Quantum bond vibrations in an acyclic C₁₃H₁₅⁺ skeleton

In a Su–Schrieffer–Heeger model without Coulomb terms, 12 π electrons in all, each of spin ½, move on 13 carbon atoms, bonded along 1–2–3–4–5–6–7, 3–13, 4–9–10–11, 5–8, 9–12. The one-electron matrix h has −t on each of the 12 bonds, and each t is the coordinate of its own untruncated oscillator, with the potential (t − 1)²/κ and the quantum ω. In units of an unstrained bond's hopping, κ = 1 and ω = 0.1. Enclose the ground energy E, counted from the free oscillators' zero-point energy.

Bounds are rounded outwards (lower ones down, upper ones up), and both terms of a bond's energy are rounded so as to lower it. The tables' gaps come from the printed numbers.

At t = 1, det(x + h) = x(x² − x − 1)²(x² + x − 1)²(x⁴ − 6x² + 4). The occupied Hückel levels are −2.288, −1.618, −1.618, −0.874, −0.618, −0.618, which before rounding give −15.269. A Lewis structure that doubles 1–2, 3–13, 5–8, 6–7, 9–12, 10–11, at t = 2, gives E ≤ −6·3 = −18.

At any geometry the electrons' energy is at least −tr|X| − μ, with X = h − μ, and tr|X| ≤ tr(A + XA⁻¹X)/2 for every matrix A > 0. That is quadratic in the t's, so H lies above a set of softened harmonic oscillators. For μ = 0 and a diagonal A, each atom adds −A/2. A bond gains −ct², with c the mean of 1/A on its two atoms, and its ground energy is −c/(1 − κc) + (ω/2)(√(1 − κc) − 1).
A = 2.4, as in McClelland's bound, gives E ≥ −13·1.2 − 12(0.7143 + 0.0119) = −24.3144. Better, take A = 1.9 on the six atoms with one bond, 2.5 on the three atoms with two bonds and 2.8 on the four atoms with three bonds:
three bonds of type 1–2: c = 44/95, 1 − κc = 51/95, energy −0.8628 − 0.0134
three bonds of type 1–3: c = 235/532, 1 − κc = 297/532, energy −0.7913 − 0.0127
three bonds of type 2–3: c = 53/140, 1 − κc = 87/140, energy −0.6092 − 0.0106
three bonds of type 3–3: c = 5/14, 1 − κc = 9/14, energy −0.5556 − 0.01
So E ≥ −(6·1.9 + 3·2.5 + 4·2.8)/2 − 3·0.8762 − 3·0.804 − 3·0.6198 − 3·0.5656 = −23.6468.

From above, relaxing the bonds to t = 1 + κp, with p the bond order, moves the levels to −3.48, −2.65, −2.65, −1.74, −1.34, −1.34, at an elastic cost of 5.626. From the unrounded levels, that determinant gives E ≤ −20.781, and mixing in states with one phonon and one electron–hole pair gives E ≤ −20.824 (30 ms). The unrounded levels' HOMO–LUMO gap goes from 0.618 to 1.342. The tables give upper minus lower bound relative to the upper bound's gain over Hückel, here 5.555. The choice A = |X|, with μ at the Fermi level, makes the inequality exact at one geometry. At the relaxed one its diagonal is 1.86, 2.25, 2.54, 2.21, 2.54, 2.25, 1.86, 1.64, 2.54, 2.25, 1.86, 1.64, 1.64. The first two rows are worked above, and each later bound is a separate certificate with a full matrix A.
A | E ≥ | gap
a number | −24.3144 | 63%
by number of bonds | −23.6468 | 51%
|X| with every t ≈ 1.63 | no bound: the oscillators are unstable | undefined
|X| at the relaxed geometry | −21.036 | 3.8%
optimized (60 ms) | −21.024 | 3.6%

At the relaxed geometry the comparison potential touches the true one and is convex, so for classical nuclei that geometry is the global minimum (to 10⁻⁶ in energy). The optimized A leaves frequencies of 0.39, 0.39, 0.44, 0.57, 0.57, 0.58, 0.67, 0.67, 0.70, 0.77, 0.77, 0.79 times ω. Against the determinant it loses 0.243, 3.2% of that in the potential's minimum and 96.8% in zero-point energy, while the phonon admixture gains 0.043. Uncertified:
bonds | Hückel p | relaxed t | mean t in the lower bound
1–2, 6–7, 10–11 | 0.91 | 1.95 | 1.94
2–3, 5–6, 9–10 | 0.40 | 1.30 | 1.31
3–4, 4–5, 4–9 | 0.47 | 1.45 | 1.45
3–13, 5–8, 9–12 | 0.75 | 1.82 | 1.80

one change | range of relaxed t | E ≥, relaxed A | E ≥, optimized A | E ≤ | gap
ω = 0.03 | as above | −20.858 | −20.857 | −20.794 | 1.1%
ω = 0.3 | as above | −21.544 | −21.472 | −20.900 | 10%
ω = 0.5 | as above | −22.052 | −21.889 | −20.965 | 16%
ω = 1 | as above | −23.322 | −22.850 | −21.097 | 30%
κ = 0.1 | 1.04 to 1.09 | −15.843 | −15.842 | −15.814 | 5.1%
κ = 0.2 | 1.08 to 1.18 | −16.416 | −16.414 | −16.362 | 4.8%
κ = 0.3 | 1.11 to 1.28 | −16.990 | −16.988 | −16.912 | 4.6%
κ = 1.2 | 1.34 to 2.15 | −22.205 | −22.187 | −21.957 | 3.4%
κ = 1.5 | 1.40 to 2.45 | unstable | −23.943 | −23.667 | 3.3%